Weighted cluster bounds for the Hubbard model on a chain with triangles and three sites per cell at n = 1

Spin-½ electrons move on an infinite one-dimensional lattice with sites A, B and C in each cell. Each cell's bonds, with the far end's cell offset in brackets, are of four types:
  α: A–B, A–C
  β: B–C
  γ: B–B(1), C–C(1)
  δ: B–C(1)
Coordination numbers are 2 for A, and 5 for B and C.

  H = −Σ_bonds t T_ij + Σ_sites U d_i,

with T_ij = Σ_σ (c†_iσ c_jσ + h.c.), n_i = n_i↑ + n_i↓ and d_i = n_i↑ n_i↓. Here t = 1 and U = 5. There is n = 1 electron per site, and e is the ground-state energy per site. How well do clusters of 2 to 8 sites, and stars, bound e from below?

Bounds are rounded outwards (lower ones down, upper ones up), and levels are rounded down unless marked “about”. Unless stated otherwise, gaps and percentages come from the printed numbers.

Single bonds. Sharing each site's terms equally among its bonds writes H − μ Σ n_i, with μ = 2.5, as a sum of two-site operators h.
  α, 2 per cell (1 = A, 2 = B): h = −T_12 + 2.5 d_1 + d_2 − 1.25 n_1 − 0.5 n_2. With N = 0 to 4 electrons the lowest levels are 0, −0.875 − 0.125√73 ≥ −1.9431, −0.875 − 0.125√305 ≥ −3.0581, −0.875 − 0.125√73 ≥ −1.9431 and 0.
  β, 1 per cell (1 = B, 2 = C): h = −T_12 + (d_1 + d_2) − 0.5(n_1 + n_2). The levels are 0, −1.5, −0.5 − 0.5√17 ≥ −2.5616, −1.5 and 0.
  γ, 2 per cell (1 = B, 2 = B): the same h as β.
  δ, 1 per cell (1 = B, 2 = C): the same h as β.
A cell has ⟨Σ n_i⟩ = 3, so e ≥ [2 × (−3.0581) − 2.5616 + 2 × (−2.5616) − 2.5616 + 2.5 × 3]/3 = −2.9542.

Stars. Give each site its own terms, with μ = 2.5, and half of each of its bonds. Its neighbours then enter through a single orbital 2, with hopping ½√(Σt²).
  A: Σt² = 2 × 1², so h = −√0.5 T_12 + 5 d_1 − 2.5 n_1, with lowest levels 0, −1.25 − 0.25√33 ≥ −2.6862, −1.25 − 0.25√57 ≥ −3.1375, −1.25 − 0.25√33 ≥ −2.6862 and 0 for N = 0 to 4.
  B and C: Σt² = 5 × 1², so h = −√1.25 T_12 + 5 d_1 − 2.5 n_1, with lowest levels 0, −1.25 − 0.75√5 ≥ −2.9271, −1.25 − 0.25√105 ≥ −3.8118, −1.25 − 0.75√5 ≥ −2.9271 and 0 for N = 0 to 4.
So e ≥ [−3.1375 + 2 × (−3.8118) + 2.5 × 3]/3 ≥ −1.0871.

Upper bounds come from trial states. Uncorrelated sites, filled at random so as to minimize just the on-site terms, have energy 0. A Hartree–Fock state in a doubled cell (local spins up to 0.44, hardly any net spin) gives e ≤ −0.5825. Matrix-product states of bond dimension 16, 40 and 100 give e ≤ −0.6370, −0.6526 and −0.6566. A gap is the distance from a lower bound to −0.6566, relative to the energy 0.6566 gained over the uncorrelated sites.

Anderson's clusters. Averaging a ground state over the lattice's symmetries keeps its energy and gives equivalent terms equal means. The equivalent sites are B ~ C. So if a cluster operator h has the same total coefficient, for each type of term, as one cell of H − μ Σ n_i, then 3e − 3μ = ⟨h⟩, which is at least the lowest level λ of h over all sectors of particle number and Sᶻ. Each bound has its own best μ, and a cluster's means refer to a mixture of the lowest states of h with the right density. Several clusters (I, II, …) may share h, and then their λ add. In equal sharing, each of them counts once for every symmetric copy that it has per cell. The table gives the lower bound on e when each total is shared equally, and when the shares are optimized. Sites are named by position, so B1 is site B of cell 1.
row | sites | shape | bonds | largest sector | equal weights | optimized | gap | seconds
(a) | B0 C0 C1; A0 B0 C0 | triangle; triangle | 1β 1γ 1δ; 2α 1β | 9 | −1.6183 | −1.4731 | 124% | 0.1
(b) | A0 B0 C0 C1 | two triangles | 2α 1β 1γ 1δ | 36 | −1.2753 | −1.0968 | 67% | <0.1
(c) | B0 A1 B1 C1 C2 | three triangles | 2α 1β 2γ 2δ | 100 | −1.0450 | −1.0130 | 54% | <0.1
(d) | A0 B0 C0 A1 B1 C1 | four triangles | 4α 2β 2γ 1δ | 400 | −1.0179 | −1.0069 | 53% | 0.2
(e) | B0 C0 A1 B1 C1 C2 | four triangles | 2α 2β 3γ 2δ | 400 | −0.9363 | −0.8166 | 24% | 0.5
(f) | A0 B0 C0 A1 B1 C1 C2 | five triangles | 4α 2β 3γ 2δ | 1225 | −0.8674 | −0.8001 | 22% | 1
(g) | B0 C0 A1 B1 C1 B2 C2 | five triangles | 2α 3β 4γ 2δ | 1225 | −0.9219 | −0.7689 | 17% | 0.8
(h) | B0 A1 B1 C1 A2 B2 C2 C3 | six triangles | 4α 2β 4γ 3δ | 4900 | −0.8413 | −0.7610 | 16% | 6
Optimized, (e) with 6 sites beats every equal-weight row.

Number the sites as listed, from 1. Row (a) has bonds β 12, γ 23, δ 13 in I and α 12 13, β 23 in II. Its optimized weights, at μ = 3.87, round to
  h on I = −0.38 T_12 − 2 T_23 − T_13 − 0.08 d_1 + 2.53 d_2 + 6.77 d_3 − 0.14 n_1 − 1.93 n_2 − 4.1 n_3.
  h on II = −2(T_12 + T_13)/2 − 0.62 T_23 + 5 d_1 + 0.78(d_2 + d_3)/2 − 3.87 n_1 − 1.57(n_2 + n_3)/2.
With 0, 1, 2, … electrons the lowest levels are about 0.00, −5.50, −8.864, −8.862, −8.859, −7.11, −3.12 on I; 0.00, −4.51, −7.09, −7.168, −7.157, −6.93, −5.10 on II. The proved minima give e ≥ [−8.8638 − 7.1678 + 3.87 × 3]/3 ≥ −1.4739. A separate certificate, not shown, has less rounded coefficients, and its own minima over all particle numbers give −1.4731.

Row (d) has bonds α 12 13 45 46, β 23 56, γ 25 36, δ 26. Its optimized weights, at μ = 3.43, round to
  h = −1.02(T_12 + T_46)/2 − 0.98(T_13 + T_45)/2 − (T_23 + T_56)/2 − 2(T_25 + T_36)/2 − T_26 + 5(d_1 + d_4)/2 + 6.75(d_2 + d_6)/2 + 3.25(d_3 + d_5)/2 − 3.43(n_1 + n_4)/2 − 4.65(n_2 + n_6)/2 − 2.21(n_3 + n_5)/2.
The levels are about 0.00, −4.26, −7.90, −9.84, −11.45, −12.53, −13.311, −13.18, −12.53, −11.41, −9.99, −8.02, −5.58. The proved minimum gives e ≥ [−13.3107 + 3.43 × 3]/3 = −1.0069.

Row (e) has bonds α 34 35, β 12 45, γ 14 25 56, δ 15 46. Its optimized weights, at μ = 2.85, round to
  h = −0.77 T_34 − 1.23 T_35 − 0.16 T_12 − 0.84 T_45 − 0.5 T_14 − 0.69 T_25 − 0.81 T_56 − 0.61 T_15 − 0.39 T_46 + 5 d_3 + 0.53 d_1 + 0.81 d_2 + 2.19 d_4 + 6.06 d_5 + 0.41 d_6 − 2.85 n_3 − 0.39 n_1 − 0.37 n_2 − 1.36 n_4 − 3.31 n_5 − 0.27 n_6.
The levels are about 0.00, −4.97, −8.73, −9.89, −10.51, −10.84, −11.000, −11.001, −10.74, −9.97, −8.61, −6.08, −2.10. The proved minimum gives e ≥ [−11.0013 + 2.85 × 3]/3 = −0.8171. A separate certificate with less rounded coefficients gives −0.8166.

Row (g) has bonds α 34 35, β 12 45 67, γ 14 25 46 57, δ 15 47. In its certificate, at μ = 2.84, h is the sum over rows of the coefficient times the average of the operators.
operators | equal share | mean at equal shares (uncertified) | optimized coefficient, rounded
T_ij on β bonds, total −1:
  T_12, T_67 | 2/3 | 0.88 | −0.23
  T_45 | 1/3 | 0.25 | −0.77
T_ij on γ bonds, total −2:
  T_14, T_57 | 1/2 | 0.45 | −1.23
  T_25, T_46 | 1/2 | 0.88 | −0.77
d_i on B and C, total 10:
  d_1, d_7 | 1/3 | 0.07 | 1.11
  d_2, d_6 | 1/3 | 0.11 | 0.63
  d_4, d_5 | 1/3 | 0.16 | 8.26
n_i on B and C, total −5.68:
  n_1, n_7 | 1/3 | 0.99 | −0.64
  n_2, n_6 | 1/3 | 1.02 | −0.4
  n_4, n_5 | 1/3 | 0.99 | −4.64
The terms that leave no choice add −2(T_34 + T_35)/2 − (T_15 + T_47)/2 + 5 d_3 − 2.84 n_3.
The levels are about 0.00, −4.57, −8.31, −9.51, −10.19, −10.54, −10.77, −10.828, −10.828, −10.68, −10.35, −9.75, −7.96, −5.32, −2.04. The proved minimum gives e ≥ [−10.8285 + 2.84 × 3]/3 = −0.7695. A separate certificate with less rounded coefficients gives −0.7689. Equal weights let ⟨T_12⟩ exceed ⟨T_45⟩ by 0.63, and the optimum brings both to about 0.39.

Reweighting (g) gains 0.1530, or 58% of its gap at equal weights. By the unrounded bounds of separate runs, reweighting only T_ij gives 42% of that gain, only d_i gives 8% and only n_i gives 1%. Reweighting all but T_ij gives 24%, all but d_i gives 47% and all but n_i gives 49%.

The gap 0.1123 of (g) splits among the terms of H by the difference of their uncertified means:
term | coefficient per site | mean in the bound | in the best trial state | part of the gap
T_ij on α bonds | −2/3 | 0.69265 | 0.74298 | −0.0336
T_ij on β bonds | −1/3 | 0.38528 | 0.16611 | 0.0731
T_ij on γ bonds | −2/3 | 0.86731 | 0.65085 | 0.1443
T_ij on δ bonds | −1/3 | 0.38729 | 0.45741 | −0.0234
d_i on A | 5/3 | 0.06966 | 0.05611 | −0.0226
d_i on B and C | 10/3 | 0.12375 | 0.11607 | −0.0256
These approximate parts add up to 0.1122.

Result: −0.7610 ≤ e ≤ −0.6566, a gap of 16%. The lower bound comes from row (h), by a separate certificate that is not shown. The best mean-field energy found, −0.5825, is too high by 0.0741 to 0.1785.